Bounding an observable with 2-RDM conditions: 7 electrons in 6 orbitals of Mn(CN)(CO)₄⁺

Mn(CN)(CO)₄⁺, trigonal bipyramidal at the metal. Bond lengths in Å: Mn–C2 1.99. We keep 7 electrons in 6 localized ROHF/6-31G orbitals of the doublet, and freeze the other 86. Filled in the mean field: 1 = σ(Mn–C2), 2 = d(Mn), 3 = d′(Mn). Half filled: 4 = d′′(Mn). Empty: 5 = d′′′(Mn), 6 = σ*(Mn–C2).

H = Σ h_pq E_pq + ½ Σ (pq|rs)(E_pq E_rs − δ_qr E_ps), where E_pq = a_p†a_q + b_p†b_q, and a and b annihilate up and down electrons. Our bounds are for this finite model, defined by these rounded integrals, with h_pq = h_qp, (pq|rs) = (qp|rs) = (rs|pq) and all others zero. Repulsion integrals under 2 were replaced by their mean field. All energies are in millihartree.
h11 = −3133, h22 = −4287, h33 = −4286, h44 = −4302, h55 = −4357, h66 = −2486, h12 = 3, h14 = −13, h16 = −235, h24 = 25, h26 = 1, h35 = 11, h46 = 3
(11|11) = 609, (11|22) = 348, (11|33) = 352, (11|44) = 349, (11|55) = 348, (11|66) = 338, (22|22) = 764, (22|33) = 700, (22|44) = 718, (22|55) = 753, (22|66) = 424, (33|33) = 761, (33|44) = 724, (33|55) = 737, (33|66) = 426, (44|44) = 790, (44|55) = 758, (44|66) = 424, (55|55) = 837, (55|66) = 431, (66|66) = 327
(12|12) = 5, (13|13) = 6, (14|14) = 4, (15|15) = 2, (16|16) = 50, (23|23) = 32, (24|24) = 29, (25|25) = 22, (26|26) = 10, (34|34) = 24, (35|35) = 30, (36|36) = 10, (45|45) = 27, (46|46) = 12, (56|56) = 13
(11|14) = −2, (11|16) = −78, (11|24) = −11, (11|35) = −8, (22|12) = −2, (22|14) = 8, (22|16) = 65, (22|26) = −3, (22|35) = −6, (22|46) = 6, (33|16) = 65, (33|24) = −2, (33|46) = −6, (44|12) = 4, (44|14) = 2, (44|16) = 65, (44|26) = 4, (44|35) = 16, (44|46) = −2, (55|12) = −2, (55|14) = 6, (55|16) = 67, (55|24) = 13, (55|26) = −4, (55|46) = 2, (66|16) = 6, (66|24) = −5, (66|35) = −2
(12|14) = −2, (12|26) = 4, (12|35) = 3, (13|23) = 3, (13|25) = 2, (13|34) = 2, (13|36) = 5, (13|45) = −4, (14|16) = 2, (14|46) = 5, (15|23) = −3, (15|56) = 5, (23|25) = 4, (23|36) = 3, (23|45) = −7, (23|56) = −6, (24|26) = −4, (24|46) = −2, (25|34) = 6, (25|36) = 4, (25|45) = −7, (26|35) = 5, (26|46) = 2, (34|36) = 4, (34|45) = −7, (34|56) = 3, (36|45) = −4

We want two-sided bounds on A = m2n5, a charge correlation of d(Mn) and d′′′(Mn), in the lowest doublet. Which conditions matter for it? The variational 2-RDM (two-electron reduced density matrix) lower bound, or bootstrap, is a semidefinite program. Its unknowns are the one- and two-body moments (expectation values), and it minimizes ⟨H⟩ under conditions that the true state meets. The moments that it finds, the minimizer, need not be those of any state. They can be taken real, and averaged over spin rotations and the changes of orbitals' signs that leave H unchanged. For an open shell, averaging over rotations makes the program smaller but the bound weaker. We start with the sum rules ⟨N⟩ = 7, ⟨E_pq N⟩ = 7⟨E_pq⟩ and ⟨S²⟩ = ¾, and with ⟨O†O⟩ ≥ 0 for every O that removes two electrons (the P condition), adds two (Q) or moves one (G). To bound A, we minimize ⟨A⟩ or ⟨−A⟩ instead, with the ceiling ⟨H⟩ ≤ −16549.91, which is just above the energy of CI in the configurations 222100, 220120, 221110, 202120, 212200, 211210, 022102, 212020, 210220, 122101, 211111 and 202201. We build several such CI states with the help of the exact eigenvector, and pick one with a small error. At each step we try further conditions, going on to larger ones, up to a limit, if none gains much. We shortlist them by their results, and from that list keep the cheapest that narrows the range at least nine tenths as much as the best. Tables also give the gain in the energy bound.

For orbital 1, say, n1 = E11, m1 = 2 − n1, q1 = n1 − 1, S1 is its spin, and z1, s1 and d1 project on zero, single and double occupation. A configuration lists the number of electrons in each orbital. We compare with a trial state, here the lowest doublet eigenvector, at −16550.154. Its main configurations, with their weights rounded down, are 222100 95.4%, 220120 1.4%, 221110 1.2%, 202120 0.87%, 212200 0.50%, 211210 0.24%. Numbers are computed in floating point unless they are called proved. Proved bounds are rounded outwards. Unproved energies and gains can be off by 1 in their last digit, as we round them so that they add up. Working uses the printed numbers, an expectation value given without working uses the unrounded moments, and a 0 may be a small number rounded.

The trial state has ⟨A⟩ = 0.0391. Adding λA to H, made Hermitian, would change its energy by λ⟨A⟩ − ½χλ² to second order, with χ = 1.64 per hartree. So actual states with a small extra energy g can shift ⟨A⟩ by about √(2χg). P, Q and G bound the energy by −16552.294, which is g = 2.384 below the ceiling, and that suggests a range of ±0.0884. Diagonalizing H + λA for all λ shows that actual doublet states within that g shift it by −0.0391 and +0.1452 at most.

Step 1. The range is 0.0016 to 0.2264, a width of 0.2248. We always look at the end that is further from the trial state's value. Here that is the upper end, the minimizer of ⟨−A⟩. We show a few of the moments, rounded, in units of 10⁻⁴. We mostly pick ones that differ a lot from the trial state's, or that A or a test below depends on.
moment | meaning | trial state | minimizer
m2 | holes in d(Mn) | 260 | 1183
m2n5 | holes in d(Mn) times electrons in d′′′(Mn) | 391 | 2264
n5n6 | electrons in d′′′(Mn) times electrons in σ*(Mn–C2) | 2 | 69
q4n5 | excess electrons in d′′(Mn) times electrons in d′′′(Mn) | 19 | 354
S1·S4 | spin correlation of σ(Mn–C2) and d′′(Mn) | −1 | −18
E52² | a pair from d(Mn) to d′′′(Mn) | −1831 | −3527
E54² | a pair from d′′(Mn) to d′′′(Mn) | −31 | −478
Against the trial state, the minimizer changes the terms of H that move no electrons by +9.67. Among the others, it saves most on moving a pair from d(Mn) to d′′′(Mn) (−3.73), then a pair from d′(Mn) to d′′′(Mn) (−1.32), then a pair from d′′(Mn) to d′′′(Mn) (−1.21).

To find the numbered tests, we scan thousands of simple inequalities at the minimizer, and pick a few that it breaks, favouring short ones with a large estimated gain.

(1) An orbital that is empty or doubly occupied acts as a spin ½ (Anderson's pseudospin), which adding a pair flips. W = ¼[(n4 − 1)(n5 − 1) − (E45² + E54²)] is a product of the pseudospins of d′′(Mn) and d′′′(Mn). It is ¼ or −¾ if neither is singly occupied, and otherwise 0. So W ≤ ¼(1 − s4).
⟨¼(1 − s4) − W⟩ = ⟨¼ + ¼ q4 − ¼ s4 − ¼ q4n5 + ½ E54²⟩ = 2500 + ¼(255) − ¼(9698) − ¼(354) + ½(−478) ≈ −188, which is impossible. The trial state gives 18.7.

(2) The spin of d′′(Mn) can couple to σ(Mn–C2) only while that holds one electron, and S1·S4 is −¾ in a singlet and ¼ in a triplet. So S1·S4 ≥ −¾ s1.
⟨¾ s1 + S1·S4⟩ = ¾(4) + (−18) = −15, which is impossible. The trial state gives 0.3.

(3) An odd number of electrons in σ(Mn–C2), d′′′(Mn) and σ*(Mn–C2) leaves a net spin. With Y = m1 + n5 − n6 − 1 and T = S1 + S5 + S6, Y + 2Tz is odd, so its square is at least 1, and averaging over rotations gives 3Y² + 4T² ≥ 3.
⟨Y²⟩ = ⟨1 − m1 − n5 + 3 n6 + 2 z1 + 2 d5 + 2 d6 + 2 m1n5 − 2 m1n6 − 2 n5n6⟩ = 10000 − 37 − 1494 + 3(41) + 2(16) + 2(726) + 2(20) + 2(6) − 2(73) − 2(69) = 9844
⟨T²⟩ = ⟨¾ s1 + ¾ s5 + ¾ s6 + 2 S1·S5 + 2 S1·S6 + 2 S5·S6⟩ = ¾(4) + ¾(43) + ¾(1) + 2(−3) + 2(0) + 2(1) = 32
⟨3Y² + 4T² − 3⟩ = 3(9844) + 4(32) − 30000 = −340, which is impossible. The trial state gives 33.

Erdahl's T1 condition is ⟨O†O + OO†⟩ ≥ 0 for any sum O of products of three annihilators. The three-body terms cancel. T2 is like T1, but for products of a creator followed by two annihilators. Braces limit O to some orbitals. Three sets in braces give the orbitals for each of O's three factors. We can ask that a few orbitals have a positive reduced density matrix, with only the electron numbers and spins that the other orbitals can complete. Its higher moments are new unknowns, shared with any other condition on those orbitals. The Brillouin conditions are ⟨[H, E_pq]⟩ = 0, which holds in any eigenstate.
A condition's cost is its number of Lagrange multipliers: one for an equation or inequality, and r(r + 1)/2 for each spin block with r rows, which makes 2034 for P, Q and G.
To search for good orbitals for a type of condition, we estimate the gains of many choices for the end that we look at, solve with up to three of the most promising, and list the best for that end. Other candidates may just take the orbitals of a numbered test. In all we solve with 15 conditions, and list 9.
condition | cost | energy gain | least ⟨A⟩ | greatest ⟨A⟩ | width
(2) alone | 1 | 0.038 | 0.0017 | 0.2241 | 0.2224
(3) alone | 1 | 0.168 | 0.0019 | 0.2168 | 0.2149
density matrix of {1,4} | 15 | 0.038 | 0.0017 | 0.2241 | 0.2224
Brillouin conditions | 15 | 0.000 | 0.0016 | 0.2264 | 0.2248
(1) for every choice of orbitals | 30 | 0.143 | 0.0016 | 0.2112 | 0.2096
T2 on {1,4} | 39 | 0.038 | 0.0017 | 0.2241 | 0.2224
T2 on {3,5}†{2}{3,5} | 46 | 0.035 | 0.0016 | 0.2160 | 0.2144
density matrix of {3,4,5} | 104 | 0.651 | 0.0026 | 0.1711 | 0.1685
T1 on {2,3,4,5} | 220 | 0.597 | 0.0028 | 0.1894 | 0.1866
The Brillouin conditions close 0% of the energy gap, and 0% of the range. We keep the density matrix of {3,4,5}.

Step 2. We look at the upper end, the minimizer of ⟨−A⟩.
moment | meaning | trial state | minimizer
d6 | σ*(Mn–C2) doubly occupied | 9 | 20
m2 | holes in d(Mn) | 260 | 912
m2n5 | holes in d(Mn) times electrons in d′′′(Mn) | 391 | 1711
m3n6 | holes in d′(Mn) times electrons in σ*(Mn–C2) | 4 | 62
E52² | a pair from d(Mn) to d′′′(Mn) | −1831 | −3676

(4) An odd number of electrons in σ(Mn–C2), d′(Mn) and σ*(Mn–C2) leaves a net spin. With Y = m1 + m3 − n6 − 1 and T = S1 + S3 + S6, Y + 2Tz is odd, so 3Y² + 4T² ≥ 3.
⟨Y²⟩ = ⟨1 − m1 − m3 + 3 n6 + 2 z1 + 2 z3 + 2 d6 + 2 m1m3 − 2 m1n6 − 2 m3n6⟩ = 10000 − 36 − 465 + 3(42) + 2(16) + 2(147) + 2(20) + 2(9) − 2(72) − 2(62) = 9741
⟨T²⟩ = ⟨¾ s1 + ¾ s3 + ¾ s6 + 2 S1·S3 + 2 S1·S6 + 2 S3·S6⟩ = ¾(4) + ¾(172) + ¾(2) + 2(0) + 2(0) + 2(−13) = 107.5
⟨3Y² + 4T² − 3⟩ = 3(9741) + 4(107.5) − 30000 = −347, which is impossible. The trial state gives 25.9.

(5) While σ*(Mn–C2) holds one electron, the other orbitals have spin 0 or 1, to make ½ in all. Then S6·S = ½(S² + S6² − (S − S6)²) is ¾ or −¼. So S6·S ≥ −¼ s6.
⟨S6·S⟩ = ⟨¾ s6 + S1·S6 + S2·S6 + S3·S6 + S4·S6 + S5·S6⟩ = ¾(2) + 0 + (−5) + (−13) + (−10) + 0 = −26.5
⟨¼ s6 + S6·S⟩ = ¼(2) + (−26.5) = −26, which is impossible. The trial state gives 1.9.

T2′ extends T2 by letting each of its two squares add its own single annihilators, on any of the same orbitals, to O. Doublet or quartet limits O to that spin. A triangle inequality says that the probabilities of an occupation pattern on three spin orbitals and of its opposite have a nonnegative sum. The stability condition is ⟨[O†, [H, O]]⟩ ≥ 0 for every combination O of the E_pq, which keeps N and S and so can't lower the energy.
We solve with 25 conditions, and list 10. From a long list like this one we also drop some at random, but never the best of all for that end.
condition | cost | energy gain | least ⟨A⟩ | greatest ⟨A⟩ | width
(5) alone | 1 | 0.072 | 0.0028 | 0.1670 | 0.1642
(5) for every choice of orbitals | 6 | 0.131 | 0.0028 | 0.1643 | 0.1615
Brillouin conditions | 15 | 0.004 | 0.0026 | 0.1709 | 0.1683
(4) for every choice of orbitals | 20 | 0.239 | 0.0029 | 0.1571 | 0.1542
quartet T1 on {1,2,3,4,6} | 55 | 0.296 | 0.0031 | 0.1546 | 0.1515
all triangle inequalities | 440 | 0.299 | 0.0031 | 0.1543 | 0.1512
T2′ on {1,5,6} | 606 | 0.251 | 0.0030 | 0.1588 | 0.1558
T2 on {3,4,5,6}†{6}{1,3,4,5} | 664 | 0.404 | 0.0044 | 0.1505 | 0.1461
stability condition | 666 | 0.000 | 0.0026 | 0.1711 | 0.1685
T1 on {1,2,3,4,6} | 875 | 0.491 | 0.0044 | 0.1453 | 0.1409
We keep T1 on {1,2,3,4,6}.

Step 3. We look at the upper end, the minimizer of ⟨−A⟩.
moment | meaning | trial state | minimizer
d6 | σ*(Mn–C2) doubly occupied | 9 | 15
m2 | holes in d(Mn) | 260 | 802
m2n5 | holes in d(Mn) times electrons in d′′′(Mn) | 391 | 1453
S4·S6 | spin correlation of d′′(Mn) and σ*(Mn–C2) | 0 | −5
E52² | a pair from d(Mn) to d′′′(Mn) | −1831 | −3423

(6) The spin of σ*(Mn–C2) can't pair fully with d(Mn) and d′′(Mn) at once. They have spin j ≤ 1, and its product with a spin ½ is at least −(j + 1)/2. So S6·(S2 + S4) ≥ −s6.
⟨s6 + S2·S6 + S4·S6⟩ = 0 + (−1) + (−5) = −6, which is impossible. The trial state gives 2.3.

(7) The spin of d′′(Mn) can couple to σ*(Mn–C2) only while that holds one electron. So S4·S6 ≥ −¾ s6.
⟨¾ s6 + S4·S6⟩ = ¾(0) + (−5) = −5, which is impossible. The trial state gives 1.7.

Three-positivity is ⟨O†O⟩ ≥ 0 for every O with terms of degree one and three, with the three-body moments as new unknowns.
We solve with 31 conditions, and list 10.
condition | cost | energy gain | least ⟨A⟩ | greatest ⟨A⟩ | width
(7) alone | 1 | 0.047 | 0.0046 | 0.1426 | 0.1380
Brillouin conditions | 15 | 0.002 | 0.0044 | 0.1451 | 0.1407
(6) for every choice of orbitals | 60 | 0.092 | 0.0048 | 0.1409 | 0.1361
density matrix of {2,4,6} | 104 | 0.120 | 0.0050 | 0.1389 | 0.1339
density matrices of {1,4,6}, {2,4,5}, {2,4,6} and {3,4,6} | 416 | 0.294 | 0.0061 | 0.1242 | 0.1181
quartet T2 on {1,2,3,5,6}†{1,4,5,6}{2,4,5,6} | 1275 | 0.231 | 0.0057 | 0.1334 | 0.1277
T2 on {2,3,5}†{2,3,4,5}{2,3,4,5} | 1347 | 0.095 | 0.0045 | 0.1363 | 0.1318
density matrices of {1,3,4,6} and {2,3,4,5} | 1692 | 0.598 | 0.0086 | 0.1030 | 0.0944
three-positivity on {2,3,4,5} | 5732 | 0.302 | 0.0050 | 0.1195 | 0.1145
T2 on {2,3,4,5,6}†{2,3,4,5}{2,3,5,6} | 7945 | 0.497 | 0.0074 | 0.1118 | 0.1044
We keep the density matrices of {1,3,4,6} and {2,3,4,5}.

Step 4. We look at the upper end, the minimizer of ⟨−A⟩.
moment | meaning | trial state | minimizer
m2 | holes in d(Mn) | 260 | 595
z1 | σ(Mn–C2) empty | 8 | 10
m2n5 | holes in d(Mn) times electrons in d′′′(Mn) | 391 | 1030
S1·S5 | spin correlation of σ(Mn–C2) and d′′′(Mn) | 0 | −7
E52² | a pair from d(Mn) to d′′′(Mn) | −1831 | −3018

(8) W = 2 S1·S5 + S1·S2 vanishes unless σ(Mn–C2) has an unpaired electron. If only orbital 5 has one too, W ≥ −3/2, and if only 2 has, W ≥ −¾. If both have, W is ¾ in the quartet and −¾ ± ½√3 in the doublets. So, rounding down, W ≥ −(13/8) s1.
⟨(13/8) s1 + 2 S1·S5 + S1·S2⟩ = (13/8)(2) + 2(−7) + 0 = −10.75, which is impossible. The trial state gives 1.9.

(9) Let T = S1 + S6, the spin of σ(Mn–C2) and σ*(Mn–C2), and R = S − T. They must couple to spin ½, so T·S = ½(S² + T² − R²) is 0 if T² = 0, and otherwise has these ranges: T² = ¾, −¼ to ¾; T² = 2, −½ to 1. So T² + 3 T·S ≥ 0.
⟨T²⟩ = ⟨¾ s1 + ¾ s6 + 2 S1·S6⟩ = ¾(2) + ¾(3) + 2(0) = 3.75
⟨T·R⟩ = ⟨S1·S2 + S1·S3 + S1·S4 + S1·S5 + S2·S6 + S3·S6 + S4·S6 + S5·S6⟩ = 0 + 0 + (−1) + (−7) + (−2) + 0 + (−1) + (−2) = −13
With T·S = T² + T·R, ⟨T² + 3 T·S⟩ = ⟨4 T² + 3 T·R⟩ = 4(3.75) + 3(−13) = −24, which is impossible. The trial state gives 7.8.

We solve with 29 conditions, and list 10.
condition | cost | energy gain | least ⟨A⟩ | greatest ⟨A⟩ | width
(9) for every choice of orbitals | 15 | 0.005 | 0.0086 | 0.1024 | 0.0938
Brillouin conditions | 15 | 0.005 | 0.0087 | 0.1028 | 0.0941
density matrix of {1,5,6} | 104 | 0.105 | 0.0095 | 0.0950 | 0.0855
(8) for every choice of orbitals | 120 | 0.004 | 0.0086 | 0.1026 | 0.0940
quartet T2 on {1,2,4,6} | 300 | 0.021 | 0.0087 | 0.1006 | 0.0919
density matrices of {1,2,5}, {1,4,5}, {1,5,6} and {2,4,6} | 416 | 0.124 | 0.0097 | 0.0933 | 0.0836
all triangle inequalities | 440 | 0.003 | 0.0086 | 0.1027 | 0.0941
density matrix of {1,2,4,6} | 846 | 0.156 | 0.0103 | 0.0910 | 0.0807
all of T1 | 2695 | 0.156 | 0.0105 | 0.0923 | 0.0818
T2 on {1,2,3,4,5,6}†{1,3,5}{2,4,5,6} | 11802 | 0.129 | 0.0101 | 0.0938 | 0.0837
We keep the density matrix of {1,2,4,6}.

For comparison, we add whole conditions to P, Q and G in place of ours.
condition | cost | energy gap | width | width with the Brillouin conditions too
all of T1 | 2695 | 0.869 | 0.1425 | 0.1424
all of T2′ | 30201 | 0.107 | 0.0725 | 0.0725

For the member of the multiplet with Sz = S, which S₊ annihilates, instead of the average over rotations, P, Q and G alone would cost 5772 and leave an energy gap of 0.726.

For the conditions that we kept, the Lagrange multipliers write A and −A as constants plus terms with nonnegative expectation values (sum-of-squares certificates, too long to print). Rounding them and the trial state, checking in exact arithmetic and rounding the result outwards proves 0.0102 ≤ ⟨A⟩ ≤ 0.0911.